Ground-state energy of soft matter in 7 dimensions with the harmonic contact repulsion max(0, 1 − r/2.3)²

Identical classical particles lie in 7 dimensions at mean density 1, with the pair energy v(r) = max(0, 1 − r/2.3)². They may coincide. Bound e₀, the infimum of the energy per particle e over all periodic configurations, with any cell and any number of particles in it.

Bounds are rounded outwards (lower ones down, upper ones up). Unless stated otherwise, gaps come from the printed bounds.

Poisson summation gives, for any smooth and rapidly falling radial h,
e = [ĥ(0) − h(0)]/2 + ½ Σ n (v − h)(r) + ½ Σ m ĥ(k),
where n is the mean number of partners at distance r, m ≥ 0 is the Bragg intensity at |k| > 0 (1 for each reciprocal vector of a lattice), and transforms use exp(−2πik·x). The first term is Cohn and Kumar's bound if h ≤ v and ĥ ≥ 0. Numerically v̂(0) = 44.686, and v̂ dips to −0.12 at k = 0.78, so h = v isn't allowed. The E₇* crystal has its first Bragg shell at 1.346, and putting that at the dip would take (1.346/0.78)⁷ = 46 particles per site.

The best trial crystal from a wider scan, and four of its rivals, with each pair on a site costing v(0) = 1. Both v and e use the unrounded r, and e covers all shells, with the tail bounded.
crystal | per site | first three r (n) on other sites | v(r) | e, at most
D₇⁺ | 29 | 2.14 (1856), 2.288 (2436), 3.133 (12992) | 0.00483, 2.79×10⁻⁵, 0 | 18.52
D₇⁺ | 28 | 2.129 (1792), 2.276 (2352), 3.117 (12544) | 0.00550, 0.000105, 0 | 18.56
D₇⁺ | 30 | 2.15 (1920), 2.299 (2520), 3.148 (13440) | 0.00423, 2.03×10⁻⁷, 0 | 18.56
E₇ | 34 | 2.227 (4284), 3.15 (25704), 3.858 (70448) | 0.000997, 0, 0 | 18.64
D₇⁺ | 31 | 2.161 (1984), 2.31 (2604), 3.163 (13888) | 0.00367, 0, 0 | 18.65

A certificate of degree 3. With x = 0.4πr² and y = πk²/0.4, the transform takes x, x², x³ times e⁻ˣ to 3.5 − y, 15.75 − 9y + y², 86.625 − 74.25y + 16.5y² − y³ times 0.4^(−7/2) e⁻ʸ. So
h = (0.8264 − 0.02426x + 0.1586x² − 0.02663x³) e⁻ˣ has
ĥ = 0.4^(−7/2) (0.93261625 + 0.5741375y − 0.280795y² + 0.02663y³) e⁻ʸ.
Interval arithmetic proves h ≤ v and ĥ ≥ 0. It's nearly tight at r = 0.47 (v = 0.6331, h = 0.6298), r = 2.27 (v = 0.0001701, h = 0.0001373) and k = 0.86 (ĥ = 0.00093). With ĥ(0) = 23.041 it gives e₀ ≥ 11.1.

Higher degrees, verified in the same way, with the best of five widths. Gaps are relative to the correlation energy, 3.82, by which the upper bound undercuts the 22.34 of uncorrelated particles. The shells (uncertified) are the first with a weight over 0.001 in the relaxed optimum, the cheapest n, m ≥ 0 that obey Poisson's formula to that degree. No configuration need have them.
degree | x/πr² | r (n) | k (m) | lower bound | gap | seconds (for that width)
3 | 0.4 | 0.466 (33.7), 2.265 (5430) | 0.858 (139) | 11.31 | 189% | 0.04
7 | 0.4 | 0.496 (40.8), 2.254 (4715), 3.261 (3.94×10⁴) | 0.818 (108), 1.237 (633) | 13.43 | 133% | 0.05
15 | 0.6 | 0.297 (1.19), 0.495 (40.3), 2.251 (4603) | 0.812 (107), 1.21 (570) | 13.86 | 122% | 0.07
27 | 0.8 | 0.3 (8.21), 0.508 (32.5), 2.252 (4622) | 0.814 (110), 1.207 (615) | 13.96 | 119% | 0.1
41 | 0.8 | 0.297 (7.72), 0.504 (32.9), 2.252 (4619) | 0.814 (110), 1.208 (617) | 13.96 | 119% | 0.2
So 13.96 ≤ e₀ ≤ 18.52.

The gap, from unrounded values, shell by shell in the best trial state:
shell | n or m | share of gap
r = 0 | 28 | 26.6%
r = 2.14 | 1856 | 27.7%
r = 2.288 | 2436 | 4.2%
k = 0.818 | 64 | 0.1%
k = 0.874 | 84 | 10.9%
k = 1.197 | 448 | 0.1%
Farther shells supply 30.4%.

The last h also proves e₀ ≥ 14.42ρ − 0.46 at every density ρ. If no two particles are closer than r₀, h ≤ v is only needed beyond it, and degree 41 gives e ≥ 13.97 for r₀ = 0.3, e ≥ 15.36 for r₀ = 0.5 and e ≥ 18.37 for r₀ = 0.7. That isn't enough to prove that particles must cluster.